Random pinning in a harmonic cross-linked ladder: the zero-point energy

Atoms of mass 1 on the infinite cross-linked ladder (two legs, with both diagonals in every square) have one displacement x each. A site has 2 leg bonds, 1 rung bond and 2 diagonal bonds. A bond costs ½K(x_i − x_j)², with K = 4 (leg), 1 (rung) and 8 (diagonal), and each site has a tether 8x². Independently, with probability 1/3, each tether is removed.
Bound the quantum ground-state energy per atom, e, with ħ = 1.

Bounds and ranges, including those in percent, are rounded outwards (lower ends down, upper ends up). Gaps and other percentages come from the printed bounds.

Let ξ = 1 or 0 be the factor on a tether's stiffness, so that ξ_k = ⟨ξᵏ⟩ = 2/3 for every k ≥ 1. With D the force-constant matrix in mass-weighted coordinates, e = ½ tr √D per atom. This is 3.158443 to 3.158444 if every ξ = 1, and 2.369640 to 2.369723 if every ξ = 0. It is jointly concave in the ξ's and, as a trace norm, jointly convex in their square roots. By Jensen's inequality, the uniform crystal with ξ = 2/3 gives e ≤ 2.931, and that with ξ = 4/9 = ⟨√ξ⟩² gives e ≥ 2.765. Raising one ξ lowers D^(−1/2), and with it the slope of e in any other, so e is also concave in the probability. Two pure domains thus give e ≥ 2/3 × 3.158443 + 1/3 × 2.369640 ≥ 2.895.

At most μ₀ = 1 mode per atom can have ω > 0. The moments μ_k = tr Dᵏ per atom are sums over closed walks on the atoms. Staying has the weight (25 + 16ξ)/m, and stepping along a bond −K/m. Using one tether j times brings a factor ξ_j:
μ₁ = 25 + 16ξ₁ = 107/3
μ₂ = 786 + 800ξ₁ + 256ξ₂ = 1490
μ₃ = 27316 + 37728ξ₁ + 19200ξ₂ + 4096ξ₃ = 203996/3
μ₄ = 1019912 + 1748224ξ₁ + 1124864ξ₂ + 82432ξ₁² + 409600ξ₃ + 65536ξ₄ = 29598280/9

Now 2e sums ω over the modes, and μ_k sums ω²ᵏ. By Hölder's inequality, e ≤ ½√(μ₀μ₁) ≤ 2.9861 and e ≥ ½√(μ₁³/μ₂) ≥ 2.7591. Polynomials that are nonnegative for ω ≥ 0 and have no odd power beyond ω, summed over the modes, do better:
(ω − 4)²(ω − 7)²(ω² + 22ω + 149) = ω⁶ − 158ω⁴ + 13605ω² − 74536ω + 116816 ≥ 0, so 149072e ≤ 116816μ₀ + 13605μ₁ − 158μ₂ + μ₃, or e ≤ 2.9157.
ω(ω − 5)²(ω − 7)²(179ω³ + 4296ω² + 37081ω + 120960) = 179ω⁸ − 27717ω⁶ + 1642929ω⁴ − 56182175ω² + 148176000ω ≥ 0, so 296352000e ≥ 56182175μ₁ − 1642929μ₂ + 27717μ₃ − 179μ₄, or e ≥ 2.8746.

Such polynomials with n double roots need the moments up to μ_2n, and the best roots are Gauss nodes. The moments are exact, from an expansion in the fluctuations of ξ with the listed number of terms.
n | μ_2n/μ_(2n−1) | terms | e ≥ | e ≤ | gap/upper bound | seconds from n − 1 to n
2 | 48.4 | 21 | 2.876 | 2.915 | 1.3% | 0.002
3 | 52.1 | 63 | 2.8988 | 2.9081 | 0.32% | 0.002
4 | 54.6 | 164 | 2.90468 | 2.90703 | 0.081% | 0.004
5 | 56.3 | 400 | 2.90613 | 2.90684 | 0.024% | 0.005
6 | 57.5 | 946 | 2.906553 | 2.906792 | 0.0082% | 0.008
8 | 58.9 | 4878 | 2.906744 | 2.906775 | 0.0011% | 0.04
10 | 59.7 | 23590 | 2.906768 | 2.906773 | 0.00017% | 0.2
In all, 2.906768 ≤ e ≤ 2.906773.

The random mixture lies 0.387% to 0.390% above two pure domains. At other probabilities, with n = 15:
probability | μ₁ | μ₂ | e ≥ | e ≤ | excess over domains
0.1 | 39.4 | 1736.4 | 3.083517 | 3.083518 | 0.128% to 0.129%
0.25 | 37 | 1578 | 2.970237 | 2.970238 | 0.303% to 0.304%
0.5 | 33 | 1314 | 2.778446 | 2.778448 | 0.519% to 0.522%
0.75 | 29 | 1050 | 2.580994 | 2.581033 | 0.548% to 0.553%
0.9 | 26.6 | 891.6 | 2.45725 | 2.45759 | 0.35% to 0.38%